Ground-state conditions on ⟨X⟩ for the transverse-field Ising ferromagnet on the triangle-decorated square-octagon lattice, J = (−1, −1, −1, −1), h = 4

Spins 1/2 with Pauli matrices X, Y, Z sit on the infinite square-octagon lattice with an extra site joined to both ends of every bond. Its 2D cell has ten sites (A1 to A4, B1 to B4, C1, C2), and A4(0,−1) is A4 shifted by (0,−1) cells. Each cell's 18 bonds form four symmetry classes:
class 1, J₁ = −1: A1–A2, A1–A3, A2–A4, A3–A4 (original bonds, making squares)
class 2, J₂ = −1: A1–B1, A1–B4, A2–B1, A2–B3, A3–B2, A3–B4, A4–B2, A4–B3 (making octagons)
class 3, J₃ = −1: A1–A4(0,−1), A2–A3(−1,0) (original bonds, making dimers)
class 4, J₄ = −1: A1–C1, A2–C2, A3–C2(1,0), A4–C1(0,1) (making three-site paths)
H = Σ J ZᵢZⱼ − h Σ Xᵢ counts each bond once, with h = 4. Bound x(B), the mean of ⟨X⟩ over the B sites, from both sides, for every periodic state that has the least energy per site, e.

Bounds and ranges are rounded outwards (lower ends down, upper ends up). Widths and percentages come from the printed numbers.

Let z₁, z₂, z₃, z₄ be the means of ⟨ZZ⟩ over each class and x(A), x(B), x(C) those of ⟨X⟩ over each letter's sites. Then e = −0.4 z₁ − 0.8 z₂ − 0.2 z₃ − 0.4 z₄ − 1.6 x(A) − 1.6 x(B) − 0.8 x(C). A ground state is stationary, ⟨[H, O]⟩ = 0 for any local O. It is also stable, ⟨P†[H, P]⟩ ≥ 0, as no local operator P can lower its energy (Bratteli–Kishimoto–Robinson). Both conditions are linear in the state, so they survive averaging over symmetries.

Call B1 site 0 and its neighbours A1, A2 sites 1 to 2. Then
  [H, Z₀]/2i = 4Y₀
  [H, Y₀]/2i = −4Z₀ + X₀Z₁ + X₀Z₂
For P = aZ₀ + ibY₀, stability reads a²(4x(B)) + 2ab(4) + b²(4x(B) + 2z₂) ≥ 0 for all real a and b. So x(B) > 0 and, since |⟨ZZ⟩| ≤ 1, the determinant gives 4x(B)² + 2x(B) ≥ 4. That alone proves x(B) ≥ 0.780.
Stationarity of Y₀Z₁, with equivalent strings merged, is
  x(B) + 4⟨Y₀Y₁⟩ − 4z₂ + ⟨X₀Z₁Z₂⟩ = 0.

Any state bounds e from above. These repeat a unit along the given cell vectors, perhaps with commuting or disjoint gates on top, so that interval arithmetic can evaluate them on the infinite lattice.
optimized unit | repeated by | e ≤
ten unentangled spins | (1,0) (0,1) | −4.0103
ten spins with 18 commuting gates exp(−iθSᶻSᶻ), one a bond, in local axes | (1,0) (0,1) | −4.1216
one 11-site and one 9-site cluster | (1,0) (0,2) | −4.0999
one 10-site cluster joined by two 4-site gates | (1,0) (0,1) | −4.1292

The matrix ⟨P†Q⟩ over any list of operators is positive semidefinite in every state. A ground state averaged over symmetries keeps its energy, so entries can be equated under translations and 8 point operations, and many vanish or coincide by spin symmetries and time reversal. Optimizing over the remaining entries, or moments, is a semidefinite program, whose dual certificate is verified in interval arithmetic. Lists are centred on A1, B1 and C1, with 1 included, and reach is the sum of an operator's sites' distances from the centre, in bonds. This positivity uses X, Y, Z to reach 3 (105+72+75); H's own bond strings to reach 3 (21+11+11); other Pauli strings on bonds to reach 2 (72+24+24). Stability uses X, Y, Z to reach 1 (21+9+9); bond strings to reach 1 (54+18+18). The equations come from those short products O of two listed operators whose commutator needs no new moment. Each row minimizes and maximizes x(B), and also e where no trial energy is assumed.
row | constraints | moments | equations | x(B) | width, of the possible 2 | e | seconds for x(B)
1 | positivity, and e at most the unentangled state's | 1279 | 0 | 0.826 to 1.000 | 8.7% | ≥ −4.1341 | 4
2 | positivity, and e at most the best trial state's | 1279 | 0 | 0.958 to 0.988 | 1.5% | ≥ −4.1341 | 4
3 | positivity and stationarity, with no trial state | 1279 | 77 | −0.997 to 0.992 | 99% | −4.1339 to 4.1009 | 4
4 | row 3, and stability for P on one site | 1279 | 77 | 0.940 to 0.980 | 2.0% | −4.1339 to −4.0083 | 3
5 | row 3, and stability for sums of one-site operators | 1279 | 77 | 0.962 to 0.979 | 0.85% | −4.1339 to −4.0962 | 4
6 | row 5, with bond strings in those sums | 1433 | 110 | 0.973 to 0.979 | 0.30% | −4.1338 to −4.1272 | 8
7 | row 6 without stationarity | 1433 | 0 | 0.970 to 0.980 | 0.50% | −4.1341 to −4.1245 | 6
8 | row 6, and e at most the best trial state's | 1433 | 110 | 0.973 to 0.979 | 0.30% | ≥ −4.1338 | 7
9 | row 8 with longer lists | 3445 | 285 | 0.974 to 0.978 | 0.20% | ≥ −4.1334 | 77

A row inherits any bound of a row whose constraints it includes, where that is tighter than its own solve gave. Row 9 takes H's own bond strings to reach 6 (54+36+39); other Pauli strings on bonds to reach 3 (168+88+88) for positivity and X, Y, Z to reach 2 (54+33+33) for stability. The trial energy alone (row 2) leaves a window of 0.03, stability and stationarity alone (row 6) leave 0.006, and together (row 8) they leave 0.006. With no wavefunction at all, the conditions prove e ≤ −4.1272, which beats the unentangled state but not the best one.

The rows' certificates aren't printed. Row 9 gives the best lower bound on e, and a trial state the best upper one. So −4.1334 ≤ e ≤ −4.1292, which is 0.1189 to 0.1231 below the unentangled state's −4.0103. Quantum Monte Carlo on 1000 sites at temperature 1/10 gives an uncertified −4.1325 ± 0.0010.
The result is 0.974 ≤ x(B) ≤ 0.978, from row 9. The unentangled state has 0.976, and the best trial state has 0.978. Row 8 also bounds other symmetry-averaged means:
mean | proved range
z₁ | 0.160 to 0.204
z₂ | 0.156 to 0.171
z₃ | 0.148 to 0.199
ZZ on A1–A4 (2 steps apart) | 0.053 to 0.129
ZZ on A1–B2 (2 steps apart) | 0.040 to 0.069
ZZ on A1–C1(0,1) (3 steps apart) | 0.004 to 0.051

At other fields, row 6 needs no trial state to give:
h | x(B) | e | width of e's range, relative to its lower end
1 | 0.454 to 0.795 | −1.9780 to −1.3052 | 34%
2 | 0.744 to 0.904 | −2.4685 to −2.2236 | 9.9%
3 | 0.905 to 0.957 | −3.2123 to −3.1654 | 1.5%
5 | 0.986 to 0.988 | −5.1019 to −5.1005 | 0.027%
6 | 0.991 to 0.992 | −6.0828 to −6.0821 | 0.012%
8 | 0.995 to 0.996 | −8.0604 to −8.0601 | 0.0037%